Ising model on the stacked triangular lattice, with J₁, J₂, J₃, J₃′ and J₅

The infinite stacked triangular lattice consists of the integer points (x, y, z), with metric R² = x² + xy + y² + 2z². Each site has a spin σ = ±1, and H = Σ J σᵢσⱼ, counting each pair once, with couplings labelled by symmetry class.

class | R² | example | pairs per site
1 | 1 | (0,0,0) to (1,0,0) | 3
2 | 2 | (0,0,0) to (0,0,1) | 1
3 | 3 | (0,0,0) to (1,0,1), Δz = ±1 | 6
3′ | 3 | (0,0,0) to (1,1,0), Δz = 0 | 3
5 | 5 | (0,0,0) to (1,1,1) | 6

Bound the ground-state energy per site, E₀, for (J₁, J₂, J₃, J₃′, J₅) = (5, −1, 2, 2, 1), (3, −1, −1, 1, 1), (8, −1, 2, −2, 1), (12, 3, −2, −2, −1) and (3, 1, 1, −1, 1).

With spatial averages C = ⟨σᵢσⱼ⟩, the energy per site is E = 3J₁C₁ + J₂C₂ + 6J₃C₃ + 3J₃′C₃′ + 6J₅C₅. An inequality that holds in every state of a small cluster can be averaged over all the cluster's symmetry images. That makes it a linear constraint on these moments in any configuration, periodic or not. Below, a, b, c, … are the values on a cluster's sites, in order, and brackets give the classes of their pairs. Each step adds a constraint that the last optimum violates, and minimizes E again. The steps were picked from a wider search, with the final certificate known.

For (5, −1, 2, 2, 1), E = 15C₁ − C₂ + 12C₃ + 6C₃′ + 6C₅. Term by term, E ≥ −40 at the moments (C₁, C₂, C₃, C₃′, C₅) = (−1, 1, −1, −1, −1).
On the equilateral triangle a (0,0,0), b (1,1,0), c (1,0,1) [ac, bc in class 3; ab in 3′], ⟨(a+b+c)²⟩ = 3 + 4C₃ + 2C₃′ ≥ 1, as the sum is odd, so L₁ = 1 + 2C₃ + C₃′ ≥ 0. It was −2 at the last optimum; now linear programming gives E ≥ −28 at (−1, 1, −1, 1, −1).
On the equilateral triangle a (0,0,0), b (1,0,0), c (0,1,0) [all pairs in class 1], (a+b+c)² ≥ 1 gives L₂ = 1 + 3C₁ ≥ 0. It was −2; now E ≥ −18 at (−1/3, 1, −1, 1, −1).
On (0,0,0), (1,0,0), (1,1,1) [ab in 1; bc in 3; ac in 5], (a+b+c)² ≥ 1 gives L₃ = 1 + C₁ + C₃ + C₅ ≥ 0. It was −4/3; now E ≥ −16 at (−1/3, 1, 0, −1, −2/3).
On (2,0,0), (0,1,0), (1,2,0) [all pairs in class 3′], (a+b+c)² ≥ 1 gives L₄ = 1 + 3C₃′ ≥ 0. It was −2; now E ≥ −14 at (−1/3, 1, −1/3, −1/3, −1/3).
The certificate is E + 14 = 3L₁ + 3L₂ + 6L₃ + L₄ + (1 − C₂), in which no term is negative. From above, a search of periodic cells suggests σ = −1 only where y ≡ 0 mod 2 (2-site cell). Per cell 4 of 6, 0 of 2, 8 of 12, 4 of 6 and 8 of 12 pairs are antiparallel, which matches the optimum, so E₀ = −14.
Relative to the ordering energy (a uniformly random configuration’s energy minus this one’s), 14, the gap went 186%, 100%, 29%, 14%, 0, and dropping one constraint reopens it to 29% (L₁), 43% (L₂), 29% (L₃) or 14% (L₄). For general couplings the multipliers are 3J₃ − 3J₅ on L₁, J₁ − 2J₅ on L₂, 6J₅ on L₃, J₃′ + J₅ − J₃ on L₄ and −J₂ on (1 − C₂). Varying J₅ alone, the proof holds for 0 ≤ J₅ ≤ 2.

For (3, −1, −1, 1, 1), E = 9C₁ − C₂ − 6C₃ + 3C₃′ + 6C₅. With L₁ to L₄, E ≥ −17 at (−1/3, 1, 1, −1/3, −1).
On (0,1,0), (1,2,0), (2,0,1) [ab in 3′; ac, bc in 5], (a+b+c)² ≥ 1 gives L₅ = 1 + C₃′ + 2C₅ ≥ 0. It was −4/3; now E ≥ −13 at (−1/3, 1, 1, −1/3, −1/3).
On (0,0,0), (0,1,0), (1,0,1) [ab in 1; ac, bc in 3], (a+b−c)² ≥ 1 gives L₆ = 1 + C₁ − 2C₃ ≥ 0. It was −4/3; now E ≥ −9 at (−1/3, 1, 1/3, −1/3, −1/3).
On (0,0,0), (1,0,0), (0,0,1) [ab in 1; ac in 2; bc in 3], (a+b−c)² ≥ 1 gives L₇ = 1 + C₁ − C₂ − C₃ ≥ 0. It was −2/3; now E ≥ −25/3 at (−1/3, 1/3, 1/3, −1/3, −1/3).
On a (0,0,0), b (1,0,0), c (0,1,0), d (0,0,1), e (1,0,1) [ab, ac, bc, de in 1; ad, be in 2; ae, bd, cd, ce in 3], ⟨(a+b+c−d−e)²⟩ = 5 + 8C₁ − 4C₂ − 8C₃ ≥ 1, so L₈ = 1 + 2C₁ − C₂ − 2C₃ ≥ 0. It was −2/3; now E ≥ −23/3 at (−1/3, −1/3, 1/3, −1/3, −1/3).
The certificate is E + 23/3 = (5/3)L₂ + 3L₅ + 2L₆ + L₈. Take σ = −1 only at (0,0,0), (2,0,0), (0,1,0), (0,0,1), (1,0,1), (0,2,1), with periods (1,1,0), (0,0,2), (3,−3,0) (12-site cell). Per cell 24 of 36, 8 of 12, 24 of 72, 8 of 36 and 64 of 72 pairs are antiparallel, and the moments are (−1/3, −1/3, 1/3, 5/9, −7/9), so E₀ = −23/3.
Relative to the ordering energy, 23/3, the gap went 122%, 70%, 17%, 8.7%, 0, and dropping one constraint reopens it to 29% (L₂), 52% (L₅), 17% (L₆) or 8.7% (L₈). The simpler choice of σ = −1 only where 2x − 2y + 3z ≡ 0, 1, 2 mod 6 (6-site cell) has moments (−1/3, −1, 1/3, 1, −1), so the certificate's nonzero term is L₈ = 2/3, and it lies 2/3 above the lower bound.

For (8, −1, 2, −2, 1), E = 24C₁ − C₂ + 12C₃ − 6C₃′ + 6C₅. With L₁ to L₈, E ≥ −25 at (−1/3, 1, −1, 1, 1/3).
On the sites of L₆, (a+b+c)² ≥ 1 gives L₉ = 1 + C₁ + 2C₃ ≥ 0. It was −4/3; now E ≥ −21 at (−1/3, 1, −1/3, 1, −1/3).
On (0,0,0), (1,1,0), (0,0,1) [ac in 2; ab in 3′; bc in 5], (b+c−a)² ≥ 1 gives L₁₀ = 1 − C₂ − C₃′ + C₅ ≥ 0. It was −4/3; now E ≥ −59/3 at (−1/3, −1/3, −1/3, 1, −1/3).
On the sites of L₈, ⟨(a+b+c+d+e)²⟩ = 5 + 8C₁ + 4C₂ + 8C₃ ≥ 1, so L₁₁ = 1 + 2C₁ + C₂ + 2C₃ ≥ 0. It was −2/3; now E ≥ −49/3 at (−1/3, 1/3, −1/3, 1, 1/3).
The certificate is E + 49/3 = (13/3)L₂ + L₉ + 6L₁₀ + 5L₁₁. Take σ = −1 only where 2x − 2y + 3z ≡ 0, 1, 4 mod 6 (6-site cell). Per cell 12 of 18, 2 of 6, 24 of 36, 0 of 18 and 12 of 36 pairs are antiparallel, which matches the optimum, so E₀ = −49/3.
Relative to the ordering energy, 49/3, the gap went 53%, 29%, 20%, 0, and dropping one constraint reopens it to 13% (L₂), 4.1% (L₉), 29% (L₁₀) or 20% (L₁₁). The simpler choice of σ = −1 only where y ≡ 0 mod 2 (2-site cell) has moments (−1/3, 1, −1/3, −1/3, −1/3), so the certificate's nonzero term is L₁₁ = 2/3, and it lies 5·(2/3) = 10/3 above the lower bound.

For (12, 3, −2, −2, −1), E = 36C₁ + 3C₂ − 12C₃ − 6C₃′ − 6C₅. With L₁ to L₁₁, E ≥ −31 at (−1/3, −1, 1/3, 1, 1).
On the sites of L₁₀, (a−b+c)² ≥ 1 gives L₁₂ = 1 + C₂ − C₃′ − C₅ ≥ 0. It was −2; now E ≥ −21 at (−1/3, −1/3, 1/3, 1, −1/3).
The certificate is E + 21 = 9L₂ + 3L₆ + 3L₈ + 6L₁₂. Take σ = +1 only where x − y − z ≡ 0 mod 3 (3-site cell). Per cell 6 of 9, 2 of 3, 6 of 18, 0 of 9 and 12 of 18 pairs are antiparallel, which matches the optimum, so E₀ = −21.
Relative to the ordering energy, 21, the gap went 48%, 0, and dropping one constraint reopens it to 21% (L₂), 9.5% (L₆), 9.5% (L₈) or 48% (L₁₂). For general couplings the multipliers are (3J₁ + J₂ + 3J₃ + 6J₅)/3 on L₂, J₂ − 3J₃ + 6J₅ on L₆, −J₂ − 6J₅ on L₈, −6J₅ on L₁₂ and 6J₅ − 3J₃′ on (1 − C₃′). Varying J₂ alone, the proof holds for 0 ≤ J₂ ≤ 6. Below 0 the structure is beaten by σ = +1 only where x − y ≡ 0 mod 3 (3-site cell), with moments (−1/3, 1, −1/3, 1, 1). Above 6 it is beaten by σ = −1 only where 2x − 2y + 3z ≡ 0, 1, 2 mod 6 (6-site cell), with moments (−1/3, −1, 1/3, 1, −1).

For (3, 1, 1, −1, 1), E = 9C₁ + C₂ + 6C₃ − 3C₃′ + 6C₅. With L₁ to L₁₂, E ≥ −11 at (−1/3, −1, 1/3, 1, −1).
The certificate is E + 11 = L₂ + 2L₁₀ + 3L₁₁ + (1 − C₃′) + 4(1 + C₅). Take σ = −1 only where 2x − 2y + 3z ≡ 0, 1, 2 mod 6 (6-site cell). Per cell 12 of 18, 6 of 6, 12 of 36, 0 of 18 and 36 of 36 pairs are antiparallel, which matches the optimum, so E₀ = −11.
As C₂ = −1 − L₁₀ + (1 − C₃′) + (1 + C₅), and C₂ ≥ −1 always, any configuration within ε of E₀ has −1 ≤ C₂ ≤ −1 + ε.

The searches whose results were kept took 2 s.